How low can the lattice energy of rigid-ion ZnBr₂ be, over all crystal structures?

Ions are modelled as classical hard spheres with central point charges: Zn²⁺ of radius 0.6 Å and Br⁻ of radius 1.95 Å. Two ions that don't overlap have the energy Z_i Z_j/r, with r in Å, so the unit is e²/(4πε₀ Å), about 14.4 eV. The radii only define a model, which needn't reproduce a real compound. Bound E₀, the infimum of the Ewald energy per formula unit over all periodic arrangements with the composition ZnBr₂, at any density and with any cell.

Bounds are rounded outwards (lower ones down, upper ones up). Gaps and the bounds on M come from the printed energy bounds.

Onsager spreads each charge over its ion's surface. By Newton's theorem no pair energy changes, and the total with the self-energies Z²/(2R) is a nonnegative field energy. So E₀ ≥ −(4/0.6 + 2/1.95)/2 ≈ −(6.6667 + 1.0256)/2 ≥ −3.85. Shells of like sign may overlap, since that only lowers their repulsion. So the cations' shells can grow by δ if the anions' shrink by δ. The best δ solves 4/(0.6 + δ)² = 2/(1.95 − δ)², and δ = 0.89 gives E₀ ≥ −(4/1.49 + 2/1.06)/2 ≈ −(2.6846 + 1.8868)/2 ≥ −2.286.

The contact distances are Zn–Zn 1.2, Zn–Br 2.55, Br–Br 3.9, and the radius ratio is 0.31. Each structure type (or its antitype) below has its free parameters tuned within a range and is shrunk until ions touch. Only the lowest six of seven types, and their nearest shells, are listed.
type | Br around Zn | touching, to 0.5% | volume (Å³) | E, at most
ideal cristobalite | 4 at 2.55, 12 at 6.42 | Zn–Br | 204 | −1.746
cuprite | 4 at 2.55, 12 at 4.88 | Zn–Br | 102 | −1.742
rutile (c/a = 0.7) | 2 at 2.55, 4 at 2.96 | Zn–Br, Br–Br | 90.0 | −1.724
anatase (c/a = 3) | 4 at 2.70, 2 at 3.43 | Br–Br | 112 | −1.676
CdI₂ (c/a = 1.56) | 6 at 2.80, 6 at 4.89 | Br–Br | 87.6 | −1.584
fluorite | 8 at 3.38, 24 at 6.47 | Br–Br | 119 | −1.491
The first is Fd-3m (origin choice 1) with a = 11.78, Zn at (0, 0, 0), Br at (1/8, 1/8, 1/8).
The ideal cristobalite type lies 0.54 above the better smearing bound. No shells overlap in it, so all of that is field energy.

More generally, replace each pair energy by a smooth h_ij(r) that is no larger beyond contact. If the matrix of Fourier transforms ĥ_ij(k) is positive semidefinite, the sum of h over all pairs and self-pairs is a sum of squares over k, so E₀ ≥ −[h_ZnZn(0) + 2h_BrBr(0)]/2. A semidefinite program takes h_ij as a Gaussian-smoothed pair energy plus a polynomial in r² times a Gaussian, and interval arithmetic verifies it. Its dual is the relaxed optimum, a set of neighbour shells (uncertified, and counted only above 0.02 neighbours) that no crystal need have. Gaps are relative to the best lattice energy found.
method | Br touching Zn | h_ZnZn(0), h_BrBr(0) | lower bound | gap | seconds (per Gaussian width)
ionic radii | – | 6.667, 0.513 | −3.85 | 121% | –
shifted radii | – | 2.685, 0.943 | −2.286 | 31% | –
degree 3 | 6.08 | 1.992, 0.929 | −1.925 | 10% | 0.5
degree 7 | 5.37 | 1.925, 0.899 | −1.862 | 6.6% | 0.95
degree 15 | 5.27 | 1.913, 0.899 | −1.856 | 6.3% | 1.3
degree 23 | 5.27 | 1.913, 0.899 | −1.856 | 6.3% | 3.7
So −1.856 ≤ E₀ ≤ −1.746.

nearest shells | relaxed optimum | ideal cristobalite type
Zn around Zn | 9.28 at 4.76, 5.09 at 5.85 | 4 at 5.10, 12 at 8.33
Br around Zn | 5.27 at 2.55, 20.7 at 5.22 | 4 at 2.55, 12 at 6.42
Br around Br | 12.5 at 3.90, 12.3 at 5.93 | 6 at 4.16, 12 at 7.21
Without the hard cores between like charges, the bound falls to −2.046, and the optimum has Br–Br pairs at 2.81.

Write E = −2M/2.55, so that M is the Madelung constant at the contact distance. The ideal cristobalite type has M ≥ 2.226, and no arrangement of these ions has M > 2.367.